H₂⁺ at a bond length of 4 in a spheroidal cavity and in an electric field: a lower bound from the local energy, built term by term

An electron moves around two fixed nuclei on the z axis: A, of charge 1, at z = −2, and B, of charge 1, at z = 2. Its distances are a from A and b from B. An electric field of −0.6 is parallel to z. A hard wall confines it to a + b ≤ 8. E is the ground-state energy. In atomic units, without the constant Coulomb energy between A and B,
  H = −∇²/2 + V, with V = −1/a − 1/b − 3z/5.
A large variational calculation gives E ≈ −1.82362 (computed). The task is to prove a lower bound without a basis set.

The configurations are |a − b| ≤ 4 ≤ a + b ≤ 8. Let c = (a² + b² − 16)/(2ab), the cosine of the angle between the directions to A and B. Also z = (a² − b²)/8. The lowest state is unique and has no nodes, so it is a function of a and b. With Δ = ∇²,
  |∇a|² = 1, |∇b|² = 1, ∇a·∇b = c, Δa = 2/a, Δb = 2/b.

The local energy of φ = exp(−S) is
  W = Hφ/φ = V + ΔS/2 − |∇S|²/2.
For any state ψ of this form, integration by parts gives ⟨ψ|H − W|ψ⟩ = ∫|∇ψ − ψ∇φ/φ|²/2 ≥ 0, so E ≥ inf W (Barta's inequality). Here S must be finite inside the region. It may have cusps, but no kink across a surface, which would add a delta function to W. W is concave in the coefficients of S, so optimizing them is a convex problem with one constraint for each configuration, and only a few constraints are active. Adding a multiple of f to S changes W at the rate Δf/2 − ∇S·∇f. It can raise the best bound by at most its coefficient times the sum of these rates, weighted by the active constraints' Lagrange multipliers. Limits are for ε → 0⁺. Where W diverges, the constraint is that its leading coefficient is not negative, and the rates are those of that coefficient. The rates use the printed coefficients. Multipliers and optimized values are only computed. The multipliers add up to 1, apart from those where W diverges, and negligible ones are left out. “Proved” means that W ≥ the bound, with its denominators cleared, was verified rigorously for all configurations by Bernstein subdivision. Proved bounds are rounded down, and the gaps and their percentages come from the bounds and E as printed.

Start with S = αa + βb + γ ln(8 − a − b), for which
  W = (α − 1)/a + (β − 1)/b − 3z/5 − γ/(a(8 − a − b)) − γ/(b(8 − a − b)) − γ/(8 − a − b)² − γc/(8 − a − b)² − (α − γ/(8 − a − b))²/2 − (β − γ/(8 − a − b))²/2 − c(α − γ/(8 − a − b))(β − γ/(8 − a − b)).
With γ = −0.06, β = 1 and α = 1, E ≥ −4.3 is proved, which leaves a gap of 2.5 to the computed E.
At the optimum, the active constraints are:
  (1) a = 5.66, b = 1.66 (on the axis, on the side of B): multiplier 1
  (2) a = ε, b = 4 + ε (at A): εW → α − γ/4 − 1, multiplier 2
  (3) a = 4 + ε, b = ε (at B): εW → β − γ/4 − 1, multiplier 1.6
Constraint (1) lies on a = 4 + b, where
  W = (β − 1)/b − 3(2 + b)/5 − γ/(2b(2 − b)) − γ/(2(2 − b)(4 + b)) − γ/(2(2 − b)²) + (α − 1)/(4 + b) − (α + β − γ/(2 − b))²/2.

Each new term comes from a scan of simple ones, with constants sized from the variational wave function. Every candidate in turn is added, with all the coefficients roughly optimized, and one is picked by how much of the gap it closes, with a penalty for a long Δf. The other candidates shown are sampled afterwards, favouring those that gain, but leaving out any that beat it or nearly tie. Pairs of the candidates shown are tried too, though some may be skipped. A pair is kept only if it looks clearly better than those tried that include the term picked and have no tiny coefficient. The search also tries dropping a term that it added earlier, or changing any constant in it. These tries are reported only when they are adopted.

Round 1. About 50 candidates are tried for a term δf, including these:
  f = ln(6 + a − b), Δf = 2/(a(6 + a − b)) − 2/(b(6 + a − b)) + 2(c − 1)/(6 + a − b)².
  f = ln(5 + b²), Δf = 6/(5 + b²) − 4b²/(5 + b²)².
  f = ln(5 + a), Δf = 2/(a(5 + a)) − 1/(5 + a)².
  f = b², Δf = 6.
  f = (a − b)⁶, Δf = 12(a − b)⁵/a − 12(a − b)⁵/b + 60(1 − c)(a − b)⁴.
With all the coefficients optimized again:
  f | rates at (1), (2), (3) | weighted sum | best δ | bound
  ln(6 + a − b) | −0.043, 0.5, −0.1 | 0.80 | 3.4 | −2.15
  ln(5 + b²) | −0.64, 0, 0 | −0.64 | −1.1 | −3.69
  ln(5 + a) | −0.19, 0.2, 0 | 0.21 | 17 | −1.99
  b² | −4.2, 0, 0 | −4.2 | −0.19 | −3.69
  (a − b)⁶ | −2600, −6100, −6100 | −25000 | −0.00012 | −2.51
Keep ln(5 + a), so that S = αa + βb + γ ln(8 − a − b) + δ ln(5 + a).
With δ = 18, γ = −0.94, β = 0.9 and α = −2.54, E ≥ −1.993 is proved, which leaves a gap of 0.17.
At the optimum, the active constraints are:
  (1) a = 4.85, b = 1.32 (on the side of B): multiplier 0.707
  (2) a = 3.625, b = 0.375 (between A and B, on the side of B): multiplier 0.29
  (3) a = 1.9, b = 5.9 (on the axis, on the side of A): multiplier 0.003
Constraint (2) lies on a = 2 + 0.5ℓ, b = 2 − 0.5ℓ for some ℓ, where
  W = −3ℓ/10 + (4α − γ − 4)/(2(4 + ℓ)) + 2δ/((4 + ℓ)(7 + 0.5ℓ)) + (4β − γ − 4)/(2(4 − ℓ)) − δ/(2(7 + 0.5ℓ)²) − (α − β + δ/(7 + 0.5ℓ))²/2.

Round 2. About 45 candidates are tried for a term ηf, including these:
  f = ln(0.5 + b²), Δf = 6/(0.5 + b²) − 4b²/(0.5 + b²)².
  f = ln(5 − a + b), Δf = −2/(a(5 − a + b)) + 2/(b(5 − a + b)) + 2(c − 1)/(5 − a + b)².
  f = (a − b)⁵, Δf = 10(a − b)⁴/a − 10(a − b)⁴/b + 40(1 − c)(a − b)³.
  f = 1/(a² + b²), Δf = −4(32 − a² − b²)/(a² + b²)³.
  f = ln(6 − a + b), Δf = −2/(a(6 − a + b)) + 2/(b(6 − a + b)) + 2(c − 1)/(6 − a + b)².
  f = (a − b)³, Δf = −6a²/b + 30a + 6b²/a − 30b − 12ac + 12bc.
With all the coefficients optimized again:
  f | rates at (1), (2), (3) | weighted sum | best η | bound
  ln(0.5 + b²) | −0.85, 2.4, −3.4 | 0.085 | 0.089 | −1.983
  ln(5 − a + b) | −0.056, −0.83, −0.040 | −0.28 | −0.26 | −1.940
  (a − b)⁵ | 160, 1500, 460 | 550 | 0.00015 | −1.929
  1/(a² + b²) | 0.017, −0.066, 0.11 | −0.0068 | −3.4 | −1.974
  ln(6 − a + b) | −0.0025, −0.38, −0.036 | −0.11 | −0.83 | −1.925
  (a − b)³ | 1.9, 49, 17 | 16 | 0.0069 | −1.908
Keep (a − b)³, so that S = αa + βb + γ ln(8 − a − b) + δ ln(5 + a) + η(a − b)³.
With η = 0.007, δ = 22, γ = −0.93, β = 1.104 and α = −3.298, E ≥ −1.911 is proved, which leaves a gap of 0.087.
At the optimum, the active constraints are:
  (1) a = 4.99, b = 0.99 (on the axis, on the side of B): multiplier 0.425
  (2) a = 4.69, b = 1.13 (on the side of B): multiplier 0.26
  (3) a = 3.5, b = 0.8 (on the side of B): multiplier 0.16
  (4) a = 3.4, b = 0.6 (between A and B, on the side of B): multiplier 0.15
  (5) a = 1.9, b = 5.9 (on the axis, on the side of A): multiplier 0.005
  (6) a = 4 + ε, b = ε (at B): εW → β − γ/4 − 48η − 1, multiplier 0.041
Constraint (5) lies on a = b − 4, where
  W = (β − 48η − 1)/b + 3(b − 2)/5 + δ/((1 + b)(b − 4)) − δ/(2(1 + b)²) − γ/(2b(6 − b)) − γ/(2(6 − b)(b − 4)) − γ/(2(6 − b)²) + (α + 48η − 1)/(b − 4) − (α + β + δ/(1 + b) − γ/(6 − b))²/2.

Round 3. About 40 candidates are tried for a term ζf, including these:
  f = ab, Δf = 2a/b + 2b/a + 2c.
  f = b²/(1 + b²), Δf = −2(b² − 3)/(1 + b²)³.
  f = ln(10 + ab), Δf = −(160 − 30a² − 30b² − a³b − ab³)/(ab(10 + ab)²).
  f = (a − b)²/(30 + (a − b)²), Δf = 60(480 − 138a² + 276ab − 138b² + a⁴ − 4a³b + 6a²b² − 4ab³ + b⁴)/(ab(30 + a² − 2ab + b²)³).
With all the coefficients optimized again:
  f | rates at (1), (2), (3), (4), (5), (6) | weighted sum | best ζ | bound
  ab | 0.68, −0.38, 0.025, 0.77, −76, 4 | 0.094 | no gain (meaning under about 1% of what is left to gain)
  b²/(1 + b²) | −0.21, −0.31, −0.28, 0.11, −0.095, 0 | −0.20 | −0.17 | −1.894
  ln(10 + ab) | −0.034, −0.090, −0.028, 0.037, −3.6, 0.4 | −0.038 | −0.59 | −1.898
  (a − b)²/(30 + (a − b)²) | −0.092, −0.022, 0.18, 0.19, −0.040, −0.11 | 0.0078 | 1.9 | −1.900
Keep b²/(1 + b²), so that S = αa + βb + γ ln(8 − a − b) + δ ln(5 + a) + η(a − b)³ + ζb²/(1 + b²).
With ζ = −0.17, η = 0.008, δ = 20, γ = −0.92, β = 1.249 and α = −3.098, E ≥ −1.897 is proved, which leaves a gap of 0.073.
At the optimum, the active constraints are:
  (1) a = 5.05, b = 1.05 (on the axis, on the side of B): multiplier 0.544
  (2) a = 3.6, b = 0.4 (between A and B, on the side of B): multiplier 0.23
  (3) a = 3.8, b = 1.6 (on the side of B): multiplier 0.22
  (4) a = 1.88, b = 5.88 (on the axis, on the side of A): multiplier 0.006

Round 4. About 40 candidates are tried for a term κf, including these:
  f = 1/(a + b), Δf = −32/(ab(a + b)³).
  f = ln(10 + ab).
  f = (a − b)⁵.
  f = ab/(2 + a + b), Δf = 2a/(b(2 + a + b)) + 2b/(a(2 + a + b)) + 2c/(2 + a + b) − 2a(2 + c)/(2 + a + b)² − 2b(2 + c)/(2 + a + b)² + 4ab(1 + c)/(2 + a + b)³.
With all the coefficients optimized again:
  f | rates at (1), (2), (3), (4) | weighted sum | best κ | bound
  1/(a + b) | 0.042, −0.17, 0.024, 0.29 | −0.0092 | −2.3 | −1.880
  ln(10 + ab) | −0.096, 0.27, −0.17, −3.1 | −0.046 | −0.68 | −1.872
  (a − b)⁵ | −966, 1640, 346, 463 | −69 | −0.000067 | −1.890
  ab/(2 + a + b) | −0.10, 0.48, −0.33, −4.7 | −0.045 | −0.47 | −1.882
Keep ln(10 + ab), so that S = αa + βb + γ ln(8 − a − b) + δ ln(5 + a) + η(a − b)³ + ζb²/(1 + b²) + κ ln(10 + ab).
With κ = −0.67, ζ = −0.09, η = 0.0056, δ = 17.3, γ = −0.957, β = 1.306 and α = −2.689, E ≥ −1.873 is proved, which leaves a gap of 0.049.
The search went further, but those steps are left out, as each gained little or was not proved.

In all, S = −2.689a + 1.306b − 0.957 ln(8 − a − b) + 17.3 ln(5 + a) + 0.0056(a − b)³ − 0.09b²/(1 + b²) − 0.67 ln(10 + ab)
gives E ≥ −1.873. The gap is 2.0% of the first one. Optimized, all the terms give −1.872, and leaving out one that was added earlier would give:
  without ln(5 + a): −2.28
  without (a − b)³: −1.943
  without b²/(1 + b²): −1.898